Stretching zero-point energy of dichloroacetylene

Consider the 3 bonds of dichloroacetylene (SMILES ClC#CCl), leaving out all other motion: 1 and 2 are C–Cl (1.636 Å, a = 1.76 Å⁻¹); 3 is C–C (1.200 Å, a = 1.92 Å⁻¹). With Δrᵢ a bond's extension and aᵢ its Morse parameter, let xᵢ = aᵢΔrᵢ ∈ ℝ, pᵢ = −i∂/∂xᵢ and yᵢ = 1 − exp(−xᵢ). Wilson's kinetic matrix and B3LYP/def2-TZVPP force constants, rounded and without couplings under 0.4%, give symmetric matrices g and f. In cm⁻¹, H = p·gp + y·fy, with

p·gp = 5.84(p₁² + p₂²) + 10.4p₃² − 9.5(p₁p₃ + p₂p₃),
y·fy = 42900(y₁² + y₂²) + 115000y₃² + 690y₁y₂ + 5200(y₁y₃ + y₂y₃).

Bound its lowest eigenvalue E. All claims are about this model, not about experiment.

Bounds, including any figure marked "at least", are rounded outwards (lower ones down, upper ones up); within lower bounds, ε and d·η/2 are rounded up, while the full N is shrunk slightly. The percentages below come from the printed numbers.

Uncoupled, each bond would be a Morse oscillator with energy √(gᵢᵢfᵢᵢ) − gᵢᵢ/4, in all 2·499.076 + 1091.018 = 2089.170. Since |2gᵢⱼpᵢpⱼ| ≤ ε(gᵢᵢpᵢ² + gⱼⱼpⱼ²) for ε = |gᵢⱼ|/√(gᵢᵢgⱼⱼ), and likewise for f, paying for the cross terms leaves the shares (0.39, 0.39, −0.22) of the gᵢᵢ and (0.953, 0.953, 0.924) of the fᵢᵢ. With a share that is negative, this way of separating the bonds gives no useful bound.

Completing a square with any vector field F(x) gives p·gp ≥ div F − F·g⁻¹F. Take F = N(y − η) for a matrix N with diagonal d, so that div F = Σdᵢ(1 − yᵢ), and put η = f⁻¹d/2. What remains is a quadratic form, and

E ≥ tr N − d·η/2 whenever f − Nᵀg⁻¹N ⪰ 0.

For N = diag(185.9, 185.9, 428.5) that matrix has the pivots 28400, 26100, 6.18, and E ≥ 800.3 − 0.76. The choice N = √(gf) makes the matrix vanish. Its trace is half the sum of the harmonic frequencies 480.5, 997.0, 2316.4, which before their rounding is at least 1896.96. It has d = (430.21, 430.21, 1036.54) and η = (0.00472, 0.00472, 0.00429), whose unrounded values give d·η/2 ≤ 4.26. A rounded version that passes the test exactly is N = [430.2, −68.31, −379.75; −68.31, 430.2, −379.75; −127.55, −127.55, 1036.53], which gives 1892.67.

From above, take the product of exp(−bᵢ(1 − mᵢ)xᵢ + bᵢyᵢ), with b = (85.71, 85.71, 105.2) and means ⟨y⟩ = m = (0.00552, 0.00552, 0.00451). Its energy is 1042.36 (kinetic) + 1041.88 (variances) + 5.23 (m·fm). Ritz's method multiplies it by polynomials in y. Each distance below is to the best opposite bound, 1892.70 or 1893.10, relative to the anharmonic correction 4.26.

method | bound | distance | time
N diagonal | ≥ 799.54 | 25700% | 30 ms
N on bonds that meet (7 entries) | ≥ 1790.7 | 2400% | 20 ms
N full (9 entries) | ≥ 1892.70 | 9.4% | 4 ms
degree 0 (1 function) | ≤ 2089.5 | 4620% | 20 ms
degree 2 (10 functions) | ≤ 1930.9 | 897% | 20 ms
degree 4 (35 functions) | ≤ 1902.4 | 228% | 20 ms
degree 6 (84 functions) | ≤ 1895.6 | 68% | 20 ms
degree 8 (165 functions) | ≤ 1893.8 | 26% | 20 ms
degree 12 (455 functions) | ≤ 1893.15 | 11% | 30 ms
degree 16 (969 functions) | ≤ 1893.10 | 9.4% | 40 ms

So 1892.70 ≤ E ≤ 1893.10 for dichloroacetylene, and the uncoupled value is too high by at least 190.

Forcing some entries of N to zero, and maximizing its trace again, shows what the 2 kinds of pair with the largest |NᵢⱼNⱼᵢ| are worth; the loss is the fall in the lower bound. Couplings are relative to the geometric mean of the diagonal, and the correlation of the y's is the Ritz state's.

pairs | bonds | in g | in f | correlation | loss
(1,3) (2,3) | C–Cl, C–C | −0.609 | 0.037 | −0.360 | 760
(1,2) | C–Cl, C–Cl | 0 | 0.008 | −0.142 | 100

Gaps and ratios use the printed bounds unless stated. Intermediate decimals and uncertified values are each rounded from full precision. The final lower bound is that of the full N, kept to eight decimals. The rounded N that is printed proves less.